He₂³⁺ at a bond length of 6, lowest πg state: a short moment bootstrap, with its complete proof

An electron moves around two fixed nuclei on the z axis: A, of charge 2, at z = −3, and B, of charge 2, at z = 3. Its distances are a from A and b from B. E is the lowest level with angular momentum 1 about the z axis that is odd in z. In atomic units, without the constant Coulomb energy between A and B,
  H = −∇²/2 + V, with V = −2/a − 2/b.
A large variational calculation gives a computed E, which guides the searches but is not used in the proofs. The task is to bound E from both sides without a basis set, by a proof that can be checked by hand.

The configurations are |a − b| ≤ 6 ≤ a + b. Let c = (a² + b² − 36)/(2ab), the cosine of the angle between the directions to A and B. Also z = (a² − b²)/12. The lowest state is unique and has no nodes beyond those that its symmetry forces, so it is χ times a function of a and b that is symmetric in a and b, where χ = (x + iy)z. As ∇²χ = 0, ∇²(χf) = χΔf, where Δf = ∇²f + 2∇χ·∇f/χ. Then
  |∇a|² = 1, |∇b|² = 1, ∇a·∇b = c, Δa = 6/(az) + 6/a, Δb = 6/b − 6/(bz).

Let ψ be the lowest state, ⟨X⟩ the mean of X with weight |ψ|², and g = ∇ ln(ψ/χ). For any function f, ⟨f(H − E)⟩ = 0, which after integrating by parts reads
  ⟨f|g|²/2 + f(V − E) − Δf/4⟩ = 0.
For any vector field Y, integrating by parts gives
  ⟨Y·g + div Y/2⟩ = 0,
where div includes the weight |χ|², so that div(h∇v) = ∇h·∇v + hΔv. Here Y and ∇f must stay bounded near the charges, have no jumps, and grow at most like a power, so that no boundary term is left. The bootstrap keeps a few of these identities, forgets that they come from a wave function, and allows any probability distribution of the configuration and of g that satisfies them. The bound is the lowest energy of any allowed distribution. An identity that this distribution already satisfies can't improve it alone. One that it violates may not either, if other distributions tie with it. To prove a bound, add the identities with multipliers, so that f and Y become sums. Completing the square in g gives
  ⟨f(V − E) − Δf/4 + div Y/2 − |Y|²/(2f)⟩ ≤ 0, provided that f ≥ 0.
So if the function in these brackets is nowhere negative with E₀ in place of E, then (E − E₀)⟨f⟩ ≥ 0, and E ≥ E₀. “Proved” means that this was verified rigorously for all configurations by Bernstein subdivision. Proved bounds are rounded outwards, the window comes from the printed bounds, and its percentage is rounded up. Limits are for ε → 0⁺, and a vanishing probability can still add to a mean that is large there. The distributions are rounded, so they meet even the kept identities only to within about 3% of their terms.

Each round scans a list of 10 simple identities for single additions, taking each f with its matching Y. It also looks for groups, by adding all the identities up to some degree and, if they gain, dropping the least useful in turn. It sets aside additions that gain too little, are numerically doubtful, or would bring more than 6 new identities or 9 in all. Of the rest it keeps the one with the largest estimate of ln(old gap/new gap)/(n + 1), even if another has a better bound. Here n is the number of identities added, and the gap is to the computed E. Any other additions shown are picked afterwards, and only if their bounds are worse and don't nearly tie. The tests on the distributions also come afterwards, and play no part in the choice.

Start with (1) and (2):
  (1) f = 1: ⟨|g|²⟩/2 − 2⟨1/a⟩ − 2⟨1/b⟩ − E = 0.
  (2) Y = ∇a + ∇b: ⟨∇a·g⟩ + ⟨∇b·g⟩ + 3⟨1/(az)⟩ − 3⟨1/(bz)⟩ + 3⟨1/a⟩ + 3⟨1/b⟩ = 0.
With f = 1 and Y = ∇a + ∇b, E ≥ −2 is proved.
The allowed distribution with the lowest energy is about this one (computed), which no wave function has:
  probability 1 at a = 1/ε + 6, b = 1/ε (far away, on the axis, on the side of B), with g = −∇a − ∇b
  probability 2ε at a = 6 + ε, b = ε (at B), with g = −∇a − ∇b

Round 1. Some of the candidate identities, tested on this distribution with E = −2:
  (3) f = a + b: ⟨(a + b)|g|²⟩/2 − 3⟨1/(az)⟩/2 + 3⟨1/(bz)⟩/2 − 3⟨1/a⟩/2 − 3⟨1/b⟩/2 − 4 − 2⟨a/b⟩ − 2⟨b/a⟩ − E⟨a + b⟩ = 0.
    Here the left side tends to +∞.
  (4) Y = a∇b + b∇a: ⟨b∇a·g⟩ + ⟨a∇b·g⟩ − 3⟨a/(bz)⟩ + 3⟨b/(az)⟩ + 3⟨a/b⟩ + 3⟨b/a⟩ + ⟨c⟩ = 0.
    Here the left side tends to −∞.
  (5) f = ab: ⟨ab|g|²⟩/2 + 3⟨a/(bz)⟩/2 − 3⟨b/(az)⟩/2 − 3⟨a/b⟩/2 − 3⟨b/a⟩/2 − 2⟨a⟩ − 2⟨b⟩ − ⟨c⟩/2 − E⟨ab⟩ = 0.
    Here the left side tends to +∞.
  (6) Y = ab∇a + ab∇b: ⟨ab∇a·g⟩ + ⟨ab∇b·g⟩ − 3⟨a/z⟩ + 3⟨b/z⟩ + ⟨a(7 + c)⟩/2 + ⟨b(7 + c)⟩/2 = 0.
    Here the left side tends to −∞.
Adding identities to those kept so far would give (computed):
  (3) and (4): E ≥ −0.83
  (5) and (6): E ≥ −1.51
Keep (3) and (4). Leaving one of them out would give, for example (computed):
  (3) alone: E ≥ −1.49
With none left out, the optimum is near f = 1 + 2.03a + 2.03b and Y = (4.67 + 1.98b)∇a + (4.67 + 1.98a)∇b.
The search goes on, and adds identities in two more rounds. A short proof is then sought for each round in turn, from the last back, and this is the latest round that gives one. The best bound proved along the way, by Bernstein subdivision, is E ≥ −0.8103, with f = 1 − 0.0482a − 0.0482b + 0.0126a² + 0.0126b² and Y = (0.7323 − 0.078a + 0.008b + 0.006a² + 0.01b²)∇a + (0.7323 + 0.008a − 0.078b + 0.01a² + 0.006b²)∇b.

No short proof is found for E₀ = −0.84, so settle for E₀ = −0.85. Try larger and larger scales for the multipliers, rounding them to whole numbers one at a time and optimizing the rest again. The shortest proof found has f = 5 + 10a + 10b and Y = (23 + 10b)∇a + (23 + 10a)∇b. Then
  Δf = 60/(az) − 60/(bz) + 60/a + 60/b
  div Y = 138/(az) − 138/(bz) − 60a/(bz) + 138/a + 60b/(az) + 138/b + 60a/b + 60b/a + 20c
  |Y|² = (23 + 10b)² + (23 + 10a)² + 2c(23 + 10a)(23 + 10b)
  U = f(V − E₀) − Δf/4 + div Y/2 = 54/(az) − 54/(bz) − 30a/(bz) + 44/a + 30b/(az) + 44/b − 35.75 + 10a/b + 10b/a + 8.5a + 8.5b + 10c
No term of f is negative, so it remains to show that 2fU ≥ |Y|². Multiply by D = 2ab(a + b), which is positive:
  2DU = −2592 − 2160a − 2160b + 176a² + 352ab + 176b² + 60a³ − 83a²b − 83ab² + 60b³ + 34a³b + 68a²b² + 34ab³
  D|Y|² = −38088a − 38088b − 16560a² − 33120ab − 16560b² + 1058a³ − 4026a²b − 4026ab² + 1058b³ + 460a⁴ + 1840a³b + 2760a²b² + 1840ab³ + 460b⁴ + 400a⁴b + 400a³b² + 400a²b³ + 400ab⁴
  N = D(2fU − |Y|²) = −12960 + 1368a + 1368b − 4160a² − 8320ab − 4160b² + 1002a³ + 8891a²b + 8891ab² + 1002b³ + 140a⁴ − 1900a³b − 4080a²b² − 1900ab³ + 140b⁴ − 60a⁴b + 620a³b² + 620a²b³ − 60ab⁴
Using the symmetry, put a = 3 + 3v + w/2 and b = 3 − 3v + w/2, with 0 ≤ v ≤ 1 and w ≥ 0. Then
  N = 36270 + 34959w − 181710v² + 13358.5w² − 117765v²w + 3673.25w³ + 388800v⁴ − 32940v²w² + 575w⁴ + 64800v⁴w − 3060v²w³ + 35w⁵
Rounding each coefficient down gives N ≥ 5Q, where
  Q = 7240 + 6980w − 36400v² + 2660w² − 23600v²w + 734w³ + 77600v⁴ − 6600v²w² + 115w⁴ + 12960v⁴w − 612v²w³ + 7w⁵
    Its terms come closest to cancelling near v² = 1, w = 3.9, so try simple squares, including some that are small there, and choose among them by linear programming:
    = 200(3 + w − 8v²)²(4 + w) + (113 + 3w)(w² − 13v²)² + 170(w − 4v²)² + w(1 − v²)(187 + 462w + 347v² + 534w²) + 40 + 193w + 2000v² + 28w² + 4583v⁴ + 2w⁴ + 4w⁵
In the final forms, every term is a product of squares and of factors that are nonnegative in the allowed ranges, so N ≥ 0 everywhere, and E ≥ −0.85.

For an upper bound, try ψ = χP exp(−S), with S = α(a + b) and P a polynomial. With the parameters optimized (computed), a constant polynomial gives −0.7700.
For one more term in it, eight candidates are tried. The best, and a few of those that do clearly worse, would give:
  (a + b)²: −0.7701
  ab: −0.7763
  a⁴ + b⁴: −0.8023
Keep a⁴ + b⁴.

Take S = 8(a + b)/9 and P = 502 + a⁴ + b⁴. By the variational principle E ≤ ⟨WP² + |∇P|²/2⟩/⟨P²⟩, where ⟨X⟩ is now the mean of X with weight |χ|² exp(−2S). Here
  W = V + ΔS/2 − |∇S|²/2 = 8/(3az) − 8/(3bz) + 2/(3a) + 2/(3b) − 64(1 + c)/81
  P² = 252004 + 1004a⁴ + 1004b⁴ + a⁸ + 2a⁴b⁴ + b⁸
  |∇P|²/2 = 8a⁶ + 8b⁶ + 16a³b³c
Put a = 3(λ + μ) and b = 3(λ − μ). The volume element times |χ|² is proportional to λ²μ²(1 − μ²)(λ² − 1)(λ² − μ²), with μ from −1 to 1 and λ from 1 to ∞. Every integrand is then a polynomial times exp(−kλ), and the integrals Aₙ of λⁿ exp(−kλ) obey Aₙ = A₀ + nAₙ₋₁/k.
With the exact means, ⟨P²⟩ ≈ 3390500 and ⟨WP² + |∇P|²/2⟩ ≈ −2719100, which proves E ≤ −0.8019.

Together, −0.85 ≤ E ≤ −0.8019, a window of 0.0481. The continuum for this symmetry starts at 0, so the state is bound, and the window is at most 6.0% of its binding energy.